Delsarte–Yudin bounds for 32 axes on ℝP³ with the Riesz repulsion 1/r⁵

N = 32 undirected axes in ℝ⁴ act as classical particles. Two at an angle θ have the distance r = sin θ. (As unit quaternions they are orientations of a rigid body, and θ is half the rotation angle.) The energy E sums 1/r⁵ over all 496 pairs, and E₀ is its minimum.

Bounds are rounded outwards (lower ones down, upper ones up). Gaps come from the printed bounds, and shares of the gap are rounded so that they add up.

With t = cos²θ, a pair has f(t) = 1/(1 − t)^(5/2). The zonal polynomials of ℝP³ are P₁ = (4t − 1)/3, P₂ = (16t² − 12t + 1)/5, P₃ = (64t³ − 80t² + 24t − 1)/7, P₄ = (256t⁴ − 448t³ + 240t² − 40t + 1)/9, … By the addition theorem, each structure factor S_k = 1 + (1/16) Σ_pairs P_k(t) is a sum of squares. For h = Σ c_k P_k,
E = 512 c₀ − 16 h(1) + Σ_pairs (f − h) + 16 Σ_(k≥1) c_k S_k,
so E₀ ≥ 512 c₀ − 16 h(1) if h ≤ f and c₁, c₂, … ≥ 0.

Where should h touch f? The uniform moments are ⟨t^j⟩ = 1/4, 1/8, 5/64, 7/128, … If S₁ to S_m vanished, a particle's 31 partners would have Σ t^j = 32⟨t^j⟩ − 1 = 7, 3, 3/2, 3/4, … up to j = m. Rule m, the Gauss or Radau quadrature for these sums, puts w partners at each root t of a polynomial. As f's derivatives are nonnegative, its Hermite interpolant there is an h ≤ f. Each has c_k ≥ 0, and proves E₀ ≥ 16 Σ w f. The last column is the rule's own 1 + Σ w P_(m+1)(t), which no real configuration can make negative. All entries are calculated from the unrounded t and w.
m | polynomial | t (w) | f(t) | lower bound | S_(m+1)
1 | 31t − 7 | 7/31 (31) | 1.896 | 940 | −4.5
2 | t(7t − 3) | 0 (14.67), 3/7 (16.33) | 1.000, 4.051 | 1293 | −2.0
3 | 88t² − 51t + 3 | 0.066 (19.94), 0.513 (11.06) | 1.188, 6.045 | 1448.6 | 0.48
At m = 4, the rule has a root outside (0, 1). Rule 3 has S₅ = 4.0, S₆ = −1.2, S₇ = 1.1, S₈ = 1.2, S₉ = 1.5.

For an explicit h of degree 3, round the nodes to 0.05, 0.05, 0.5, 0.5 (doubled where h is tangent). Calculated unrounded and shown to 4 decimals, f's divided differences are
order 0: 1.1368, 1.1368, 5.6569, 5.6569
order 1: 2.9916, 10.0445, 28.2843
order 2: 15.6731, 40.5328
order 3: 55.2437
h = 1.1368 + 2.9916(t − 0.05) + 15.6731(t − 0.05)² + 55.2437(t − 0.05)²(t − 0.5)
= 0.9574 + 4.3246t − 17.4731t² + 55.2437t³
= 4.1703 + 16.7208 P₁ + 16.1192 P₂ + 6.0423 P₃.
Here f − h = (t − 0.05)²(t − 0.5)² f⁽⁴⁾(ξ)/24 ≥ 0, h(1) = 43.0526 and E₀ ≥ 1446.

Rule 3 violates S₆ ≥ 0. Linear programs go further, with h ≤ f proved in interval arithmetic.
degree | k > 3 held at S_k ≈ 0 | nearest shells t (w) with w ≥ 0.01, uncertified | lower bound | next S_k ≤ −0.002 (k ≤ 16) | seconds
6 | 6 | 0 (4.55), 0.095 (15.9), 0.52 (10.55) | 1458.6 | S₇ = −0.19 | 0.05
7 | 6, 7 | 0.017 (7.54), 0.109 (13.01), 0.522 (10.45) | 1460.2 | – | 0.05

The best of 1000 numerical descents has, numerically, the same distances around every particle. Its pairs lie at t = 0 (×32), 0.015 (×64), 0.053 (×32), 0.089 (×128), 0.145 (×64), 0.289 (×16), 1/2 (×64), 0.518 (×64), 0.591 (×32), where f = 1.000, 1.039, 1.147, 1.262, 1.477, 2.347, 5.657, 6.198, 9.353 (at the unrounded t). Its verified energy gives 1460.2 ≤ E₀ ≤ 1486.9. Relative to the upper bound, the gap is 37% at degree 1, 13% at 2, 2.6% at 3, 1.9% at 6 and 1.8% at 7.

Of the remaining gap of 26.7, Σ (f − h) supplies 49.3% (all shares are uncertified, and from unrounded values). Here the trial's pairs are assigned to the relaxed optimum's nearest shell in t:
r | partners, relaxed | partners, trial | share of gap
0.692 | 10.4 | 10 | 41.8%
0.944 | 13.0 | 13 | 7.3%
0.991 | 7.54 | 8 | 0.2%
The S_k supply 50.7%. Forbidding P_k at degree 7 adds the last column to the relative gap. A 0 means zero within the solvers' tolerance.
k | c_k | relaxed S_k | trial S_k | share of gap | loss
1 | 17.4 | 0 | 0 | 0% | 61%
2 | 16.9 | 0 | 0.028 | 28.6% | 32%
3 | 6.74 | 0 | 0 | 0% | 11%
4 | 0 | 0.73 | 0.86 | 0% | 0
5 | 0 | 3.2 | 2.8 | 0% | 0
6 | 1.10 | 0 | 0.25 | 16.2% | 0.78%
7 | 0.545 | 0 | 0.18 | 5.9% | 0.10%

No slack term can exceed the gap, so a ground state has every r ≥ 0.45 (by interval bounds on the last f − h; the trial's least is 0.639) and S₁ ≤ 26.7/(16c₁) ≤ 0.096.